BC₃²²⁺ as a triangle with a tail: a lower bound from the local energy of a combination of Slater functions

An electron moves around these fixed nuclei, with positions (x, y, z) in bohr:
  1: charge 5 at (0.056, 0, 0)
  2: charge 6 at (−0.187, 0.14, 0)
  3: charge 6 at (−0.187, −0.14, 0)
  4: charge 6 at (0.342, 0, 0)
E is the ground-state energy. In atomic units, without the constant repulsion between the nuclei, H = −∇²/2 + V, where V is the sum over the nuclei of −(charge)/(distance from the nucleus). Write Δ for ∇².
A variational calculation with many Gaussians gives E ≈ −77.61 (computed). The task is to prove a lower bound without a basis set.

Terms that are alike share a coefficient, and are written as sums:
  Σ is over all the nuclei
  Σ_A is over nucleus 1
  Σ_B is over nuclei 2 and 3
  Σ_C is over nucleus 4
  Σ_K is over the pairs (1, 2) and (1, 3), 0.28 apart
  Σ_L is over the pair (1, 4), 0.29 apart
  Σ_M is over the pair (2, 3), 0.28 apart
  Σ_T is over the triple (1, 2, 3)
Inside a sum, a, b and d are the electron's distances from the first, second and third nucleus. So |∇a| = 1 and Δa = 2/a, and c = ∇a·∇b is the cosine of the angle between the directions to the two nuclei. Also r² = x² + y² + z².

For a positive function P, which may have cusps but no kink across a surface, the local energy of φ = P is
  W = Hφ/φ = V − ΔP/(2P).
For any state ψ, integration by parts gives ⟨ψ|H − W|ψ⟩ = ∫|∇ψ − ψ∇φ/φ|²/2 ≥ 0, so E ≥ inf W (Barta's inequality). If P is a linear combination of fixed functions, W ≥ a given bound is one linear constraint on the coefficients for each point, so the best bound comes from linear programs, and needs no integrals. Only a few constraints are active. Adding a multiple of f to P changes W at the rate ((V − W)f − Δf/2)/P. The sum of these rates, weighted by the active constraints' Lagrange multipliers, is the rate at which the best bound starts to change, so it gives the coefficient's sign. The exception is an f that outgrows P far away, as a negative coefficient would then make P negative. Limits are for ε → 0⁺. Where W diverges, the constraint is that its leading coefficient is not negative, and the rates are those of that coefficient. The rates use the printed coefficients. Multipliers and optimized values are only computed. The multipliers add up to 1, apart from those where W diverges, and negligible ones are left out. “Proved” means that P > 0 and W ≥ the bound were verified for all configurations by interval arithmetic on boxes, with 1/r as a coordinate far away, and with each pole bounded through its coefficient. Proved bounds are rounded down, and the gaps and their percentages come from the bounds and E as printed.

Far away, W tends to −k²/2 if P falls off as exp(−kr), so the bound can only approach E if k ≤ √(−2E) ≈ 12.5. Start with equal orbitals on all the nuclei, P = Σ(exp(−10a)). At a nucleus, W has a pole with coefficient 10/P minus the charge. For one nucleus of each kind:
  nucleus 1: P ≈ 1.178, coefficient 3.489
  nucleus 2: P ≈ 1.126, coefficient 2.881
  nucleus 4: P ≈ 1.066, coefficient 3.381
No pole is negative, and E ≥ −108 is proved, which leaves a gap of 30 to the computed E. W is lowest at (−0.11, 0, 0), 0.16 from nuclei 2 and 3, which is constraint (1).

Each new term comes from a scan of simple ones, with exponents and constants sized from the variational calculation. Every candidate in turn is added, with all the coefficients roughly optimized, and is set aside if that fails or makes them very large. One of the rest is picked by how close its bound comes to the computed E, with a penalty for a long formula. The other candidates shown are sampled afterwards, favouring those that gain, but leaving out any that beat it or nearly tie. Pairs of the candidates shown are tried too, though some may be skipped. A pair is kept only if it looks clearly better than those tried that include the term picked and have no tiny coefficient. The search also tries dropping a term that it added earlier. These tries are reported only when they are adopted.

Round 1. About 120 candidates are tried for a term βf, including these:
  f = x exp(−10√(0.03 + r²))/(0.03 + r²), Δf = (−50x/((0.03 + r²)√(0.03 + r²)) − 10x/(0.03 + r²)² + 100r²x/(0.03 + r²)² + 50r²x/((0.03 + r²)²√(0.03 + r²)) + 8r²x/(0.03 + r²)³) exp(−10√(0.03 + r²)).
  f = Σ_T(exp(−3.4a − 3.4b − 3.4d)).
  f = Σ_K((a − b)² exp(−5a − 5b)), Δf = Σ_K((4(a − b)/a − 10(a − b)²/a − 4(a − b)/b − 10(a − b)²/b + 4(1 − c) + 50(1 + c)(a − b)²) exp(−5a − 5b)).
  f = Σ_L((a + b)² exp(−5a − 5b)), Δf = Σ_L((4(a + b)/a − 10(a + b)²/a + 4(a + b)/b − 10(a + b)²/b + 4(1 + c) − 40(1 + c)(a + b) + 50(1 + c)(a + b)²) exp(−5a − 5b)). It outgrows P far away, so β ≥ 0.
  f = Σ_C(a² exp(−15a)), Δf = Σ_C((6 − 90a + 225a²) exp(−15a)).
  f = Σ_M(exp(−7.5a − 7.5b)), Δf = Σ_M((−15/a − 15/b + 112.5(1 + c)) exp(−7.5a − 7.5b)).
With all the coefficients optimized again:
  f | rate at (1) | best β | bound
  x exp(−10√(0.03 + r²))/(0.03 + r²) | −85 | −0.30 | −96.4
  Σ_T(exp(−3.4a − 3.4b − 3.4d)) | 16 | 1.4 | −91.5
  Σ_K((a − b)² exp(−5a − 5b)) | −1.9 | −9.6 | −95.0
  Σ_L((a + b)² exp(−5a − 5b)) | 0.22 | 15 | −105.6
  Σ_C(a² exp(−15a)) | −0.015 | −36 | −106.8
  Σ_M(exp(−7.5a − 7.5b)) | 8.5 | 3.1 | −100.9
Keep Σ_T(exp(−3.4a − 3.4b − 3.4d)), so that P = Σ(exp(−10a)) + β Σ_T(exp(−3.4a − 3.4b − 3.4d)).
With β = 1.4, E ≥ −91.6 is proved, which leaves a gap of 14.
At the optimum, the active constraints are:
  (1) (0.19, 0, 0), 0.13 from nucleus 1: multiplier 0.84
  (2) (−0.11, 0, 0), 0.16 from nuclei 2 and 3: multiplier 0.16

Round 2. About 120 candidates are tried for a term γf, including these:
  f = Σ_C(a² exp(−10a)), Δf = Σ_C((6 − 60a + 100a²) exp(−10a)). It outgrows P far away, so γ ≥ 0.
  f = Σ_L(exp(−5a − 5b)), Δf = Σ_L((−10/a − 10/b + 50 + 50c) exp(−5a − 5b)).
  f = Σ_L((a − b)² exp(−5a − 5b)), Δf = Σ_L((4(a − b)/a − 10(a − b)²/a − 4(a − b)/b − 10(a − b)²/b + 4(1 − c) + 50(1 + c)(a − b)²) exp(−5a − 5b)).
  f = Σ_L((a + b)² exp(−5a − 5b)). It outgrows P far away, so γ ≥ 0.
With all the coefficients optimized again:
  f | rates at (1), (2) | weighted sum | best γ | bound
  Σ_C(a² exp(−10a)) | 0.021, −0.065 | 0.0072 | no gain (meaning under about 1% of what is left to gain)
  Σ_L(exp(−5a − 5b)) | 23, −1.9 | 19 | 2.1 | −83.3
  Σ_L((a − b)² exp(−5a − 5b)) | −1.6, −0.039 | −1.4 | −7.5 | −85.8
  Σ_L((a + b)² exp(−5a − 5b)) | −1.5, −0.16 | −1.3 | no gain
Keep Σ_L(exp(−5a − 5b)), so that P = Σ(exp(−10a)) + β Σ_T(exp(−3.4a − 3.4b − 3.4d)) + γ Σ_L(exp(−5a − 5b)).
With γ = 2 and β = 7, E ≥ −83.5 is proved, which leaves a gap of 5.9.

Round 3. So far k = 10. Try other values in P = Σ(exp(−ka)) + β Σ_T(exp(−ka/3 − kb/3 − kd/3)) + γ Σ_L(exp(−0.5ka − 0.5kb)), with k/3 rounded up to two digits, optimizing the coefficients for each:
  k = 8.9: −86.3
  k = 9.9: −83.1
  k = 10: −83.3
  k = 11: −86.0
  k = 12: −91.1
Keep k = 9.9, so that P = Σ(exp(−9.9a)) + β Σ_T(exp(−3.3a − 3.3b − 3.3d)) + γ Σ_L(exp(−4.95a − 4.95b)).
With γ = 1.7 and β = 6.6, E ≥ −83.2 is proved, which leaves a gap of 5.6.
At the optimum, the active constraints are:
  (1) (0.05, 0.14, 0), 0.14 from nucleus 1: multiplier 0.93
  (2) (−0.15, 0.14, 0), 0.037 from nucleus 2: multiplier 0.07

Round 4. About 120 candidates are tried for a term δf, including these:
  f = Σ_A(a³ exp(−9.9a)), Δf = Σ_A((12a − 79.2a² + 98.01a³) exp(−9.9a)). It outgrows P far away, so δ ≥ 0.
  f = Σ_L(exp(−7.5a − 7.5b)), Δf = Σ_L((−15/a − 15/b + 112.5(1 + c)) exp(−7.5a − 7.5b)).
  f = Σ_A(exp(−9.9a)), Δf = Σ_A((98.01 − 19.8/a) exp(−9.9a)).
  f = Σ_B(exp(−9.9a)), Δf = Σ_B((98.01 − 19.8/a) exp(−9.9a)).
  f = Σ_K(exp(−4.95a − 4.95b)), Δf = Σ_K((−9.9/a − 9.9/b + 49.005(1 + c)) exp(−4.95a − 4.95b)).
  f = Σ_K((a + b) exp(−4.95a − 4.95b)), Δf = Σ_K((2/a − 9.9(a + b)/a + 2/b − 9.9(a + b)/b − 19.8(1 + c) + 49.005(1 + c)(a + b)) exp(−4.95a − 4.95b)). It outgrows P far away, so δ ≥ 0.
  f = Σ_L((a − b)² exp(−4.95a − 4.95b)), Δf = Σ_L((4(a − b)/a − 9.9(a − b)²/a − 4(a − b)/b − 9.9(a − b)²/b + 4(1 − c) + 49.005(1 + c)(a − b)²) exp(−4.95a − 4.95b)).
With all the coefficients optimized again:
  f | rates at (1), (2) | weighted sum | best δ | bound
  Σ_A(a³ exp(−9.9a)) | −0.051, −0.082 | −0.053 | no gain
  Σ_L(exp(−7.5a − 7.5b)) | −0.50, −0.35 | −0.49 | −1.2 | −82.6
  Σ_A(exp(−9.9a)) | 1.9, −6.3 | 1.3 | 0.32 | −82.8
  Σ_B(exp(−9.9a)) | −2.5, 27 | −0.44 | no gain
  Σ_K(exp(−4.95a − 4.95b)) | 2.2, −2.7 | 1.9 | 0.71 | −82.0
  Σ_K((a + b) exp(−4.95a − 4.95b)) | 1.0, −5.5 | 0.55 | 0.68 | −82.8
  Σ_L((a − b)² exp(−4.95a − 4.95b)) | 0.043, −0.11 | 0.032 | 7.2 | −83.0
Keep Σ_K(exp(−4.95a − 4.95b)), so that P = Σ(exp(−9.9a)) + β Σ_T(exp(−3.3a − 3.3b − 3.3d)) + γ Σ_L(exp(−4.95a − 4.95b)) + δ Σ_K(exp(−4.95a − 4.95b)).
With δ = 0.7, γ = 1.7 and β = 5, E ≥ −82.1 is proved, which leaves a gap of 4.5.
At the optimum, the active constraints are:
  (1) (0.07, 0.15, 0), 0.15 from nucleus 1: multiplier 0.66
  (2) (−0.21, 0.08, 0), 0.064 from nucleus 2: multiplier 0.34

Round 5. About 110 candidates are tried for a term ηf, including these:
  f = Σ_M(exp(−4.95a − 4.95b)), Δf = Σ_M((−9.9/a − 9.9/b + 49.005(1 + c)) exp(−4.95a − 4.95b)).
  f = x² exp(−15√(0.03 + r²)), Δf = (2 + 225r²x²/(0.03 + r²) + 15r²x²/((0.03 + r²)√(0.03 + r²)) − 105x²/√(0.03 + r²)) exp(−15√(0.03 + r²)).
  f = Σ_K((a − b)² exp(−4.95a − 4.95b)), Δf = Σ_K((4(a − b)/a − 9.9(a − b)²/a − 4(a − b)/b − 9.9(a − b)²/b + 4(1 − c) + 49.005(1 + c)(a − b)²) exp(−4.95a − 4.95b)).
  f = Σ_K((a − b) exp(−9.9a)), Δf = Σ_K((2/a − 19.8(a − b)/a − 2/b + 19.8(c − 1) + 98.01(a − b)) exp(−9.9a)).
  f = Σ_L(a² exp(−9.9b)), Δf = Σ_L((6 − 19.8a²/b + 98.01a² − 39.6ac) exp(−9.9b)). It outgrows P far away, so η ≥ 0.
  f = Σ_M(exp(−9.9b)/(0.2 + a) + exp(−9.9a)/(0.2 + b)), Δf = Σ_M((−19.8/(a(0.2 + b)) + 98.01/(0.2 + b) − 2/(b(0.2 + b)²) + 19.8c/(0.2 + b)² + 2/(0.2 + b)³) exp(−9.9a) + (−19.8/(b(0.2 + a)) + 98.01/(0.2 + a) − 2/(a(0.2 + a)²) + 19.8c/(0.2 + a)² + 2/(0.2 + a)³) exp(−9.9b)).
With all the coefficients optimized again:
  f | rates at (1), (2) | weighted sum | best η | bound
  Σ_M(exp(−4.95a − 4.95b)) | −0.74, 4.2 | 0.94 | 1.8 | −81.0
  x² exp(−15√(0.03 + r²)) | −0.0081, 0.0029 | −0.0044 | −26 | −81.9
  Σ_K((a − b)² exp(−4.95a − 4.95b)) | −0.052, 0.29 | 0.064 | 9.1 | −81.7
  Σ_K((a − b) exp(−9.9a)) | 0.25, 0.24 | 0.25 | 0.39 | −81.9
  Σ_L(a² exp(−9.9b)) | −0.11, −0.012 | −0.077 | no gain
  Σ_M(exp(−9.9b)/(0.2 + a) + exp(−9.9a)/(0.2 + b)) | −5.8, 49 | 13 | 0.40 | −80.7
Keep Σ_M(exp(−9.9b)/(0.2 + a) + exp(−9.9a)/(0.2 + b)), so that P = Σ(exp(−9.9a)) + β Σ_T(exp(−3.3a − 3.3b − 3.3d)) + γ Σ_L(exp(−4.95a − 4.95b)) + δ Σ_K(exp(−4.95a − 4.95b)) + η Σ_M(exp(−9.9b)/(0.2 + a) + exp(−9.9a)/(0.2 + b)).
With η = 0.4, δ = 3.8, γ = 4.4 and β = 5, E ≥ −80.8 is proved, which leaves a gap of 3.2.
At the optimum, the active constraints are:
  (1) (0.06, 0, 0.12), 0.12 from nucleus 1: multiplier 0.62
  (2) (−0.21, 0.1, 0.09), 0.10 from nucleus 2: multiplier 0.38

Round 6. About 110 candidates are tried for a term ζf, including these:
  f = Σ_K(exp(−4.95a − 4.95b)/(a + b)), Δf = Σ_K((−9.9/(a(a + b)) − 9.9/(b(a + b)) + 49.005(1 + c)/(a + b) − 2/(a(a + b)²) − 2/(b(a + b)²) + 19.8(1 + c)/(a + b)² + 4(1 + c)/(a + b)³) exp(−4.95a − 4.95b)).
  f = x exp(−15√(0.1 + r²)), Δf = (225r²x/(0.1 + r²) + 15r²x/((0.1 + r²)√(0.1 + r²)) − 75x/√(0.1 + r²)) exp(−15√(0.1 + r²)).
  f = x exp(−15√(0.03 + r²)), Δf = (225r²x/(0.03 + r²) + 15r²x/((0.03 + r²)√(0.03 + r²)) − 75x/√(0.03 + r²)) exp(−15√(0.03 + r²)).
  f = Σ_L((a + b)² exp(−4.95a − 4.95b)), Δf = Σ_L((4(a + b)/a − 9.9(a + b)²/a + 4(a + b)/b − 9.9(a + b)²/b + 4(1 + c) − 39.6(1 + c)(a + b) + 49.005(1 + c)(a + b)²) exp(−4.95a − 4.95b)). It outgrows P far away, so ζ ≥ 0.
With all the coefficients optimized again:
  f | rates at (1), (2) | weighted sum | best ζ | bound
  Σ_K(exp(−4.95a − 4.95b)/(a + b)) | −4.2, −4.6 | −4.4 | −0.27 | −80.0
  x exp(−15√(0.1 + r²)) | 0.010, −0.0029 | 0.0051 | 110 | −80.2
  x exp(−15√(0.03 + r²)) | 0.090, −0.0015 | 0.055 | 17 | −79.9
  Σ_L((a + b)² exp(−4.95a − 4.95b)) | −0.014, −0.11 | −0.050 | no gain
Keep x exp(−15√(0.03 + r²)), so that P = Σ(exp(−9.9a)) + β Σ_T(exp(−3.3a − 3.3b − 3.3d)) + γ Σ_L(exp(−4.95a − 4.95b)) + δ Σ_K(exp(−4.95a − 4.95b)) + η Σ_M(exp(−9.9b)/(0.2 + a) + exp(−9.9a)/(0.2 + b)) + ζx exp(−15√(0.03 + r²)).
With ζ = 17, η = 0.3, δ = 2.7, γ = 2.3 and β = 6, E ≥ −80 is proved, which leaves a gap of 2.4.
At the optimum, the active constraints are:
  (1) (−0.16, 0.17, 0.07), 0.081 from nucleus 2: multiplier 0.41
  (2) (−0.1, 0, 0.13), 0.20 from nucleus 1: multiplier 0.33
  (3) (0.13, 0.13, 0), 0.15 from nucleus 1: multiplier 0.26

Round 7. About 110 candidates are tried for a term κf, including these:
  f = Σ_B(a exp(−9.9a)), Δf = Σ_B((2/a − 39.6 + 98.01a) exp(−9.9a)). It outgrows P far away, so κ ≥ 0.
  f = Σ_K(exp(−4.95a − 4.95b)/(a + b)).
  f = Σ_K(exp(−15a − 15b)), Δf = Σ_K((−30/a − 30/b + 450 + 450c) exp(−15a − 15b)).
  f = Σ_B(a² exp(−30a)), Δf = Σ_B((6 − 180a + 900a²) exp(−30a)).
With all the coefficients optimized again:
  f | rates at (1), (2), (3) | weighted sum | best κ | bound
  Σ_B(a exp(−9.9a)) | −0.24, 0.19, −0.15 | −0.075 | no gain
  Σ_K(exp(−4.95a − 4.95b)/(a + b)) | −2.5, −2.5, −6.1 | −3.4 | −0.20 | −79.52
  Σ_K(exp(−15a − 15b)) | −0.16, −0.22, −0.16 | −0.18 | −3.8 | −79.48
  Σ_B(a² exp(−30a)) | 0.044, −0.0081, −0.0011 | 0.015 | 9.4 | −79.83
Keep Σ_K(exp(−15a − 15b)), so that P = Σ(exp(−9.9a)) + β Σ_T(exp(−3.3a − 3.3b − 3.3d)) + γ Σ_L(exp(−4.95a − 4.95b)) + δ Σ_K(exp(−4.95a − 4.95b)) + η Σ_M(exp(−9.9b)/(0.2 + a) + exp(−9.9a)/(0.2 + b)) + ζx exp(−15√(0.03 + r²)) + κ Σ_K(exp(−15a − 15b)).
With κ = −3.8, ζ = 20, η = 0.54, δ = 4.1, γ = 2.9 and β = 6.1, E ≥ −79.53 is proved, which leaves a gap of 1.9.

In all, P = Σ(exp(−9.9a)) + 6.1 Σ_T(exp(−3.3a − 3.3b − 3.3d)) + 2.9 Σ_L(exp(−4.95a − 4.95b)) + 4.1 Σ_K(exp(−4.95a − 4.95b)) + 0.54 Σ_M(exp(−9.9b)/(0.2 + a) + exp(−9.9a)/(0.2 + b)) + 20x exp(−15√(0.03 + r²)) − 3.8 Σ_K(exp(−15a − 15b))
gives E ≥ −79.53. The gap is 2.5% of the binding energy, −E.